A four-state model of the dipole moment μ_z of fulminic acid, bounded by hand

Fulminic acid, HCNO, is linear, in the order H–C–N–O along z. It has C–H = 1.07 Å, C–N = 1.17 Å and N–O = 1.20 Å. Take the Coulomb Hamiltonian Ĥ of 8 electrons (14 more are frozen) in 8 orbitals: 1π⁴ 2π⁴ of Hartree–Fock (RHF) in cc-pVDZ, and the lowest 4 of the 5 virtual combinations closest to the STO-3G space. A is the dipole moment μ_z, Σqz over all charges q, about the centre of nuclear charge (in D).

Keep only the RHF determinant Φ and the normalized parts 2π² → 3π² of ĤΦ, 2π → 3π of AΦ and 1π² → 3π² of ĤΦ. In that order, rounding defines a finite model. With rows separated by semicolons, the energy above Φ's, in 0.01 Eh, is
H = [0, 26, 0, 22; 26, 123, 15, 13; 0, 15, 67, 9; 22, 13, 9, 155],
and A = −4.11 + 0.1B, with
B = [0, 0, 75, 0; 0, 59, 91, 0; 75, 91, 29, 0; 0, 0, 0, 68].
Enclose ⟨B⟩ in the lowest eigenvector ψ of H, whose eigenvalue is E₀. Bounds are rounded outwards.

The bounds on s² and 2sΔ, and the second proof's energy U, are rounded up before they are used. Widths and the percentage come from the printed numbers.

Without its first row and column, H has Gershgorin discs that start at 123 − 15 − 13 = 95, 67 − 15 − 9 = 43 and 155 − 13 − 9 = 133. By interlacing, its second eigenvalue is at least β = 43. The discs of B give −137 ≤ B ≤ 195. A trial vector with mean energy U and variance σ² is within an angle of ψ whose sine s obeys s² ≤ σ²/(σ² + (β − U)²). If B has mean b and variance Δ² in it, splitting ψ along and across it gives b − 2sΔ − s²(b + 137) ≤ ⟨B⟩ ≤ b + 2sΔ + s²(195 − b).

Φ itself has U = b = 0, σ² = 26² + 22² = 1160 and Δ² = 75² = 5625. So s² ≤ 1160/(1160 + 43²) ≈ 0.386, 2sΔ ≤ 93.2, and ⟨B⟩ lies in [−147, 169].

First-order perturbation theory gives (1, −26/123, 0/67, −22/155), and 20 times that rounds to v = (20, −4, 0, −3). Then v·v = 425, Hv = (−170, −11, −87, −77) and Bv = (0, −236, 1136, −204), so U = −3125/425 ≈ −7.3529, σ² = 42519/425 − U² ≈ 45.979, b = 1556/425 ≈ 3.661 and Δ² = 1387808/425 − b² ≈ 3252. So s² ≤ 45.979/(45.979 + 50.353²) ≈ 0.0179, 2sΔ ≤ 15.3, and ⟨B⟩ lies in [−15, 23].

Correcting each entry but the first by its residual over H_ii − U gives (20, −4 + 40.4/130.4, 87/74.4, −3 + 99.1/162.4), and 5 times that rounds to v = (100, −18, 6, −12). Then v·v = 10504, Hv = (−732, 320, 24, 160) and Bv = (450, −516, 6036, −816), so U = −80736/10504 ≈ −7.68621, σ² = 664400/10504 − U² ≈ 4.1742, b = 100296/10504 ≈ 9.548 and Δ² = 37567908/10504 − b² ≈ 3485. So s² ≤ 4.1742/(4.1742 + 50.686²) ≈ 0.00163, 2sΔ ≤ 4.77, and ⟨B⟩ lies in [4, 15].

A second proof needs no gap. If H + λB − L is positive, its mean in ψ gives λ⟨B⟩ ≥ L − E₀ ≥ L − U, with U = −7.686 from the last v. Each L is just under the lowest eigenvalue of H + λB, found numerically, at the best of 12 round λ of each sign. For λ = 0.02 and L = −7.555 that matrix is [7.555, 26, 1.5, 22; 26, 131.735, 16.82, 13; 1.5, 16.82, 75.135, 9; 22, 13, 9, 163.915]. Eliminating from the last row up, exactly but shown rounded, leaves [4.6023, 24.2552, 0.2921; 24.2552, 130.704, 16.1062; 0.2921, 16.1062, 74.6408], then [4.6011, 24.1922; 24.1922, 127.2285], and finally 4.6011 − 24.1922²/127.2285 ≈ 0.001. All pivots are positive, so ⟨B⟩ ≥ (−7.555 + 7.686)/0.02 = 6.55.

For λ = −0.02 and L = −7.913 that matrix is [7.913, 26, −1.5, 22; 26, 129.733, 13.18, 13; −1.5, 13.18, 74.333, 9; 22, 13, 9, 161.553]. Eliminating from the last row up, exactly but shown rounded, leaves [4.9171, 24.2297, −2.7256; 24.2297, 128.6869, 12.4558; −2.7256, 12.4558, 73.8316], then [4.8165, 24.6895; 24.6895, 126.5855], and finally 4.8165 − 24.6895²/126.5855 ≈ 0.001. All pivots are positive, so ⟨B⟩ ≤ (−7.913 + 7.686)/(−0.02) = 11.35.

The second proof's interval is 2.3 times narrower than the first proof's best. Together they put ⟨B⟩ in [6.55, 11.35], and this model's ⟨A⟩ in [−3.455, −2.975] D. Diagonalization (uncertified) gives E₀ = −7.714, a second eigenvalue of 63.6 against β = 43, and ⟨B⟩ = 8.956, of whose size the width is 54%. With all ¹A₁ states of these orbitals, ⟨A⟩ would be −3.57; the bounds cover neither the truncation nor the rounding.